Bottom of the lowest band, from local energies, in a square lattice with plane group p4

A particle in the infinite continuum has H = −∇² + V, where

V = 2 C₁ + 3 C₂ + 1.5 C₃ − 1.5 C₄
C₁ = cos x + cos y
C₂ = cos x cos y
C₃ = cos(2x + y) + cos(x − 2y)
C₄ = cos(2x − y) + cos(x + 2y)

Lengths are in units of a/2π and energies of (2πħ/a)²/2m, for a square of side a. Reciprocal vectors G = (h, j) have integer entries, and |G|² = h² + j². Bound the least energy E₀, which is measured from V's mean.

Bounds are rounded outwards (lower ones down, upper ones up). Percentages come from the printed numbers.

Term by term V ≥ −(2×2 + 3×1 + 1.5×2 + 1.5×2) = −13, and subdividing the cell proves V ≥ v = −5.96. To improve on E₀ ≥ −5.96, write H = (∇ + ∇S)†·(∇ + ∇S) + ε, with S real and periodic. Here ε = V + ∇²S − |∇S|² is the local energy of exp(−S). The first term is nonnegative and annihilates exp(−S), so min ε ≤ E₀ ≤ max ε (Barta).

Build S from C₁, C₂, C₃ and C₄. Each symmetrized wave C below has −∇²C = tC, so its coefficient in ∇Cᵢ·∇Cⱼ is that in CᵢCⱼ times (tᵢ + tⱼ − t)/2.

wave | t | size at most
C₁ | 1 | 2
C₂ | 2 | 1
C₃ | 5 | 2
C₄ | 5 | 2
C₅ = cos 2x + cos 2y | 4 | 2
C₆ = cos 2x cos 2y | 8 | 1
C₇ = cos 3x + cos 3y | 9 | 2
C₈ = cos(3x + y) + cos(x − 3y) | 10 | 2
C₉ = cos(3x − y) + cos(x + 3y) | 10 | 2
C₁₀ = cos(3x + 2y) + cos(2x − 3y) | 13 | 2
C₁₁ = cos(3x − 2y) + cos(2x + 3y) | 13 | 2
C₁₂ = cos 4x + cos 4y | 16 | 2
C₁₃ = cos 3x cos 3y | 18 | 1
C₁₄ = cos(4x + 2y) + cos(2x − 4y) | 20 | 2
C₁₅ = cos(4x − 2y) + cos(2x + 4y) | 20 | 2

C₁² = 1 + 2 C₂ + (1/2) C₅, so |∇C₁|² = 1 − (1/2) C₅
C₁C₂ = (1/2) C₁ + (1/4) C₃ + (1/4) C₄, so ∇C₁·∇C₂ = (1/2) C₁ − (1/4) C₃ − (1/4) C₄
C₁C₃ = C₂ + (1/2) C₅ + C₆ + (1/2) C₈, so ∇C₁·∇C₃ = 2 C₂ + (1/2) C₅ − C₆ − C₈
C₁C₄ = C₂ + (1/2) C₅ + C₆ + (1/2) C₉, so ∇C₁·∇C₄ = 2 C₂ + (1/2) C₅ − C₆ − C₉
C₂² = 1/4 + (1/4) C₅ + (1/4) C₆, so |∇C₂|² = 1/2 − (1/2) C₆
C₂C₃ = (1/4) C₁ + (1/4) C₄ + (1/4) C₇ + (1/4) C₁₀, so ∇C₂·∇C₃ = (3/4) C₁ + (1/4) C₄ − (1/4) C₇ − (3/4) C₁₀
C₂C₄ = (1/4) C₁ + (1/4) C₃ + (1/4) C₇ + (1/4) C₁₁, so ∇C₂·∇C₄ = (3/4) C₁ + (1/4) C₃ − (1/4) C₇ − (3/4) C₁₁
C₃² = 1 + C₉ + (1/2) C₁₄, so |∇C₃|² = 5 − (5/2) C₁₄
C₃C₄ = C₂ + (1/2) C₅ + (1/2) C₁₂ + C₁₃, so ∇C₃·∇C₄ = 4 C₂ + (3/2) C₅ − (3/2) C₁₂ − 4 C₁₃
C₄² = 1 + C₈ + (1/2) C₁₅, so |∇C₄|² = 5 − (5/2) C₁₅

For S = s₁C₁ + s₂C₂ + s₃C₃ + s₄C₄, ε has mean −s₁² − 0.5 s₂² − 5 s₃² − 5 s₄², and its terms include C₁ times 2 − s₁ − s₁s₂ − 1.5 s₂s₃ − 1.5 s₂s₄, C₂ times 3 − 2 s₂ − 4 s₁s₃ − 4 s₁s₄ − 8 s₃s₄, C₃ times 1.5 − 5 s₃ + 0.5 s₁s₂ − 0.5 s₂s₄ and C₄ times −1.5 − 5 s₄ + 0.5 s₁s₂ − 0.5 s₂s₃.

The coefficients 2, 1.5, 0.3 and −0.3 would make ∇²S cancel V. Tuned for a term-by-term estimate, S = 0.75 C₁ + 0.97 C₂ + 0.35 C₃ gives
ε = −1.64545 + 0.01325 C₁ + 0.01 C₂ + 0.11375 C₃ − 1.306 C₄ + 0.01875 C₅ + 0.99545 C₆ + 0.16975 C₇ + 0.525 C₈ + 0.50925 C₁₀ + 0.30625 C₁₄.
The waves add up to at most 6.930 in size, so E₀ ≥ −8.58, which is no better than v.

Tuned for the true minimum, S = 0.28 C₁ + 0.67 C₂ + 0.17 C₃ − 0.23 C₄ gives
ε = −0.71185 + 1.5927 C₁ + 2.04 C₂ + 0.82085 C₃ − 0.31315 C₄ + 0.1733 C₅ + 0.19085 C₆ − 0.0201 C₇ + 0.0952 C₈ − 0.1288 C₉ + 0.17085 C₁₀ − 0.23115 C₁₁ − 0.1173 C₁₂ − 0.3128 C₁₃ + 0.07225 C₁₄ + 0.13225 C₁₅.
Subdivision proves −2.69 ≤ ε ≤ 5.8 everywhere.

Since min ε is concave in S, it can be maximized numerically, and then proved by subdivision. The listed waves join S in order of their terms' sizes in the last ε above. The shortfall is measured from the upper end of −2.1340 ≤ E₀ ≤ −2.1339, which Ritz's method and a Schur complement give in 448 fully symmetric functions (the ground state is positive, so it has that symmetry).

waves in S | rounded coefficients of C₁, C₂, C₃, C₄ | E₀ ≥ | relative shortfall | time
C₁, C₂, C₃ and C₄ | 0.29, 0.67, 0.17, −0.23 | −2.68 | 26% | 29 ms
+ C₅, C₁₁ | 0.26, 0.71, 0.17, −0.24 | −2.66 | 25% | 56 ms
+ C₁₀, C₁₃, C₁₅ | 0.38, 0.69, 0.21, −0.27 | −2.40 | 12% | 66 ms
+ C₆, C₇, C₈, C₉, C₁₂, C₁₄ | 0.49, 0.91, 0.25, −0.25 | −2.27 | 6.4% | 0.2 s
+ 15 more from the previous row's ε | 0.58, 1.1, 0.30, −0.24 | −2.172 | 1.8% | 0.9 s

The dual of the first row minimizes the energy over densities subject only to the uncertainty relation ⟨−∇²⟩ ≥ (1/4) ⟨C₁⟩²/⟨1 − (1/2) C₅⟩ and those for other mixtures of C₁, C₂, C₃ and C₄. These means are uncertified:

mean of | relaxed density | ground state
C₁ | −0.21 | −0.33
C₂ | −0.39 | −0.31
C₃ | −0.49 | −0.36
C₄ | 0.93 | 0.73
−∇² | 1.0 | 1.1

Second-order perturbation theory gives −2²×1/1 − 3²×(1/4)/2 − 1.5²×1/5 − 1.5²×1/5 ≈ −6.025, which is provably too low, by about 182% of |E₀|.